Three-index conditions on a few orbitals: quartet TiB at 3.2 Å, (7e, 10o)

The bond is stretched from 1.91 to 3.2 Å. H is the Coulomb Hamiltonian of 7 electrons in the 10 natural orbitals of a ⁴A₂ CASSCF/cc-pVDZ solution, with 10 inner orbitals (6 a₁, 2 b₁, 2 b₂) kept full. This finite model is defined by its integrals in double precision, and its lower bounds say nothing about the continuum.

Orbitals (C2v labels; main atomic weights; outer means beyond the valence shells):
1 (a₁): σ; B 2s 80%, Ti 4s 17%
2 (a₁): mixed σ; Ti 4s 68%, B 2s 20%
3 (b₁): Ti 3dπ
4 (a₁): Ti 3d
5 (b₂): B 2pπ
6 (a₁): σ*; B 2p 59%, Ti 4s 10%, non-valence 30%
7 (b₁): B 2pπ
8 (b₂): outer Ti pπ
9 (a₁): outer σ
10 (a₂): outer B dδ

The determinant Φ with occupations |2211100000⟩ and unpaired spins up lies at −872.9269 hartree. E is H's lowest quartet eigenvalue, in millihartree (mEh) from there, and −E will be called the correlation energy. On which orbitals must T1 and T2′ be imposed to mend the DQG lower bound?

Energy bounds are rounded outwards (lower ones down, upper ones up). The gaps and percentages that follow come from the printed numbers.

⟨H⟩ is linear in the one- and two-electron density matrices (the moments), so its minimum under conditions that every state obeys is a lower bound, here certified in interval arithmetic. The minimizing moments are called the optimum. With annihilators a, occupations n = a†a and their total N, ⟨B†B⟩ ≥ 0 for any linear combination B of monomials aa (D), a†a† (Q) or a†a (G). For aaa (T1) or a†aa (T2), the three-electron terms cancel in ⟨B†B + BB†⟩ ≥ 0. T2′ is ⟨B†B + CC†⟩ ≥ 0, where C is of type a†aa and B adds single annihilators to it. The moments are averaged over the quartet (Ψ's below, too), and obey the sum rules ⟨S²⟩ = 15/4 and ⟨X(N − 7)⟩ = 0 for X = 1 or a†a.

Full CI (2,328 ⁴A₂ functions) gives a state Ψ with the leading weights |2211100000⟩ 0.835, |2011120000⟩ 0.050, |2111110000⟩ 0.015, |1111110010⟩ 0.014, |0211102000⟩ 0.012, |2111010100⟩ 0.011 and occupations 1.910, 1.793, 1.000, 0.998, 0.981, 0.164, 0.057, 0.057, 0.035, 0.005. Another quartet lies only about 22 mEh higher, so an optimum may resemble a mixture of states more than Ψ. Ψ proves E ≤ −71.49 and is numerically exact, so a lower bound's gap to that is its own slack. DQG gives E ≥ −102.7 in 0.4 s, a gap of 31.21 mEh, or 44% of the correlation energy.

Restricted to k orbitals, T1 and T2′ are matrices with one row for each operator, or k(2k² − k + 1) spin-adapted rows. The DQG optimum, with (uncertified) occupations 1.842, 1.714, 1.000, 1.000, 0.840, 0.340, 0.115, 0.086, 0.057, 0.005, violates them by over 10⁻⁵ on 15 of the 45 pairs, 90 of the 120 triples and 203 of the 210 quadruples of orbitals. An eigenvalue is the least value of a condition's mean square over B with coefficients of norm 1. Each line below adds the conditions on one of the most violated sets to DQG, or on all sets of a size at once, as separate matrices.
orbitals | rows | lowest eigenvalue | E ≥ | DQG gap closed
{2,4} | 14 | −0.047 | −102.6 | 0.3%
{2,3} | 14 | −0.038 | −102.7 | 0%
{2,3,6} | 48 | −0.058 | −102.4 | 1.0%
{1,2,4} | 48 | −0.053 | −102.5 | 0.6%
{2,4,6} | 48 | −0.052 | −102.5 | 0.6%
{1,2,3,6} | 116 | −0.067 | −101.7 | 3.2%
{1,2,4,6} | 116 | −0.062 | −101.6 | 3.5%
{2,3,6,9} | 116 | −0.062 | −102.0 | 2.2%
{2,3,4,6} | 116 | −0.060 | −102.0 | 2.2%
all pairs | 630 | – | −102.1 | 1.9%
all triples | 5760 | – | −99.7 | 9.6%

Now grow the best of those quadruples, 1 [σ], 2 [mixed σ], 4 [Ti 3d] and 6 [σ*], by adding each time the orbital that exposes the lowest eigenvalue. The DQG optimum violates T1 on the set. Take B₁ = a₆↑a₄↑a₂↓ and B₂ = a₆↑a₄↓a₂↑ (braces are anticommutators).
rounded mean of | Ψ | DQG
{B₁†, B₁} = n₂↓n₄↑n₆↑ + (1−n₂↓)(1−n₄↑)(1−n₆↑) = 1 − n₂↓ − n₄↑ − n₆↑ + n₂↓n₄↑ + n₂↓n₆↑ + n₄↑n₆↑ | 0.026 | 0.036
{B₂†, B₂} = n₂↑n₄↓n₆↑ + (1−n₂↑)(1−n₄↓)(1−n₆↑) | 0.025 | 0.014
{B₁†, B₂} = [n₆↑ + (1−n₆↑)]a†₂↓a†₄↑a₄↓a₂↑ = a†₂↓a†₄↑a₄↓a₂↑ | 0.004 | 0.030
In the last column the cross term's size exceeds the Cauchy–Schwarz limit √(0.036×0.014) = 0.022. For B = B₁ − B₂, ⟨B†B + BB†⟩ = 0.036 + 0.014 − 2×0.030 = −0.010, against 0.043 in Ψ.
The DQG optimum violates T2′ on the set. Take B₁ = n₂↑a₄↑, B₂ = n₂↓a₄↑ and B₃ = a†₂↓a₄↓a₂↑.
rounded mean of | Ψ | DQG
{B₁†, B₁} = n₂↑n₄↑ + n₂↑(1−n₄↑) = n₂↑ | 0.897 | 0.857
{B₂†, B₂} = n₂↓n₄↑ + n₂↓(1−n₄↑) | 0.897 | 0.857
{B₃†, B₃} = n₂↑(1−n₂↓)n₄↓ + (1−n₂↑)n₂↓(1−n₄↓) | 0.030 | −0.006
{B₁†, B₂} = n₂↑n₂↓n₄↑ + n₂↑n₂↓(1−n₄↑) = n₂↑n₂↓ | 0.863 | 0.834
{B₁†, B₃} = −a†₂↓a₄↓a₂↑a†₂↑a†₄↑a₂↑ = a†₂↓a†₄↑a₄↓a₂↑ | 0.004 | 0.030
{B₂†, B₃} = −a†₂↓a†₄↑a₂↓a†₂↓a₄↓a₂↑ = −a†₂↓a†₄↑a₄↓a₂↑ | −0.004 | −0.030
The last column's −0.006 for B₃ is already impossible, and the cross terms make it worse. For B = B₁ − B₂ − 2B₃, ⟨B†B + BB†⟩ = 0.857 + 0.857 − 4×0.006 − 2×0.834 − 4×0.030 − 4×0.030 = −0.218, against 0.156 in Ψ. With 116 rows on {1,2,4,6} (0.4 s), E ≥ −101.6: 3.5% of the DQG gap is closed.

Adding orbital 3, 5, 7, 8, 9 or 10 would expose an eigenvalue of −0.075, −0.061, −0.014, −0.017, −0.023 or −0.00056, so 3 [Ti 3dπ] is next. The previous optimum violates T1 on the enlarged set. Take B₁ = a₆↓a₃↑a₂↑ and B₂ = a₆↑a₃↓a₂↑.
rounded mean of | Ψ | optimum
{B₁†, B₁} = n₂↑n₃↑n₆↓ + (1−n₂↑)(1−n₃↑)(1−n₆↓) = 1 − n₂↑ − n₃↑ − n₆↓ + n₂↑n₃↑ + n₂↑n₆↓ + n₃↑n₆↓ | 0.029 | 0.045
{B₂†, B₂} = n₂↑n₃↓n₆↑ + (1−n₂↑)(1−n₃↓)(1−n₆↑) | 0.025 | 0.013
{B₁†, B₂} = [n₂↑ + (1−n₂↑)]a†₃↑a†₆↓a₆↑a₃↓ = a†₃↑a†₆↓a₆↑a₃↓ | 0.000 | 0.033
In the last column the cross term's size exceeds the Cauchy–Schwarz limit √(0.045×0.013) = 0.024. For B = B₁ − 2B₂, ⟨B†B + BB†⟩ = 0.045 + 4×0.013 − 4×0.033 = −0.035, against 0.129 in Ψ.
The previous optimum violates T2′ on the enlarged set. Take B₁ = n₂↑a₃↑, B₂ = n₂↓a₃↑ and B₃ = a†₂↓a₃↓a₂↑.
rounded mean of | Ψ | optimum
{B₁†, B₁} = n₂↑n₃↑ + n₂↑(1−n₃↑) = n₂↑ | 0.897 | 0.856
{B₂†, B₂} = n₂↓n₃↑ + n₂↓(1−n₃↑) | 0.897 | 0.856
{B₃†, B₃} = n₂↑(1−n₂↓)n₃↓ + (1−n₂↑)n₂↓(1−n₃↓) | 0.030 | −0.006
{B₁†, B₂} = n₂↑n₂↓n₃↑ + n₂↑n₂↓(1−n₃↑) = n₂↑n₂↓ | 0.863 | 0.831
{B₁†, B₃} = −a†₂↓a₃↓a₂↑a†₂↑a†₃↑a₂↑ = a†₂↓a†₃↑a₃↓a₂↑ | 0.004 | 0.032
{B₂†, B₃} = −a†₂↓a†₃↑a₂↓a†₂↓a₃↓a₂↑ = −a†₂↓a†₃↑a₃↓a₂↑ | −0.004 | −0.032
The last column's −0.006 for B₃ is already impossible, and the cross terms make it worse. For B = B₁ − B₂ − 2B₃, ⟨B†B + BB†⟩ = 0.856 + 0.856 − 4×0.006 − 2×0.831 − 4×0.032 − 4×0.032 = −0.230, against 0.156 in Ψ. With 230 rows on {1,2,3,4,6} (0.5 s), E ≥ −100.6: 6.7% of the DQG gap is closed.

Adding orbital 5, 7, 8, 9 or 10 would expose an eigenvalue of −0.059, −0.048, −0.018, −0.024 or −0.00068, so 5 [B 2pπ] is next. The previous optimum violates T1 on the enlarged set. Take B₁ = a₅↑a₂↓a₂↑, B₂ = a₆↓a₅↑a₂↑ and B₃ = a₆↑a₅↓a₂↑.
rounded mean of | Ψ | optimum
{B₁†, B₁} = n₂↑n₂↓n₅↑ + (1−n₂↑)(1−n₂↓)(1−n₅↑) = 1 − n₂↑ − n₂↓ − n₅↑ + n₂↑n₂↓ + n₂↑n₅↑ + n₂↓n₅↑ | 0.4641 | 0.4077
{B₂†, B₂} = n₂↑n₅↑n₆↓ + (1−n₂↑)(1−n₅↑)(1−n₆↓) | 0.0270 | 0.0359
{B₃†, B₃} = n₂↑n₅↓n₆↑ + (1−n₂↑)(1−n₅↓)(1−n₆↑) | 0.0297 | 0.0196
{B₁†, B₂} = −[n₂↑n₅↑ − (1−n₂↑)(1−n₅↑)]a†₂↓a₆↓ = (1 − n₂↑ − n₅↑)a†₂↓a₆↓ | −0.0160 | −0.0112
{B₁†, B₃} = [n₂↑ + (1−n₂↑)]a†₂↓a†₅↑a₆↑a₅↓ = a†₂↓a†₅↑a₆↑a₅↓ | 0.0414 | 0.0549
{B₂†, B₃} = [n₂↑ + (1−n₂↑)]a†₅↑a†₆↓a₆↑a₅↓ = a†₅↑a†₆↓a₆↑a₅↓ | −0.0020 | 0.0272
For B = B₁ + 3B₂ − 4B₃, the last column gives ⟨B†B + BB†⟩ = 0.4077 + 9×0.0359 + 16×0.0196 − 6×0.0112 − 8×0.0549 − 24×0.0272 = −0.1148, against 0.8031 in Ψ.
The previous optimum violates T2′ on the enlarged set. Take B₁ = n₁↑a₅↑, B₂ = n₁↓a₅↑ and B₃ = a†₁↓a₅↓a₁↑.
rounded mean of | Ψ | optimum
{B₁†, B₁} = n₁↑n₅↑ + n₁↑(1−n₅↑) = n₁↑ | 0.955 | 0.924
{B₂†, B₂} = n₁↓n₅↑ + n₁↓(1−n₅↑) | 0.955 | 0.924
{B₃†, B₃} = n₁↑(1−n₁↓)n₅↓ + (1−n₁↑)n₁↓(1−n₅↓) | 0.020 | 0.000
{B₁†, B₂} = n₁↑n₁↓n₅↑ + n₁↑n₁↓(1−n₅↑) = n₁↑n₁↓ | 0.935 | 0.912
{B₁†, B₃} = −a†₁↓a₅↓a₁↑a†₁↑a†₅↑a₁↑ = a†₁↓a†₅↑a₅↓a₁↑ | 0.001 | 0.011
{B₂†, B₃} = −a†₁↓a†₅↑a₁↓a†₁↓a₅↓a₁↑ = −a†₁↓a†₅↑a₅↓a₁↑ | −0.001 | −0.011
For B = B₁ − B₂ − 2B₃, the last column gives ⟨B†B + BB†⟩ = 0.924 + 0.924 + 4×0.000 − 2×0.912 − 4×0.011 − 4×0.011 = −0.064, against 0.112 in Ψ. With 402 rows on {1,2,3,4,5,6} (0.6 s), E ≥ −99.6: 9.9% of the DQG gap is closed.

Adding orbital 7, 8, 9 or 10 would expose an eigenvalue of −0.043, −0.034, −0.025 or −0.0017, so 7 [B 2pπ] is next. With 644 rows on {1,2,3,4,5,6,7} (1.1 s), E ≥ −98.5: 13% of the DQG gap is closed.

Adding orbital 8, 9 or 10 would expose an eigenvalue of −0.035, −0.032 or −0.0030, so 8 [outer Ti pπ] is next. With 968 rows on {1,2,3,4,5,6,7,8} (1.8 s), E ≥ −93.5: 29% of the DQG gap is closed.

Adding orbital 9 or 10 would expose an eigenvalue of −0.043 or −0.0037, so 9 [outer σ] is next. With 1,386 rows on {1,2,3,4,5,6,7,8,9} (4.3 s), E ≥ −78.59: 77% of the DQG gap is closed.

Orbital 10 [outer B dδ] comes last. With 1,910 rows on {1,2,3,4,5,6,7,8,9,10} (10 s), E ≥ −75.83: 86% of the DQG gap is closed, and 4.34 mEh (6.1% of the correlation energy) is left.

So 9 of the 10 orbitals, with 73% of the rows, bring 90% of what all 10 gain.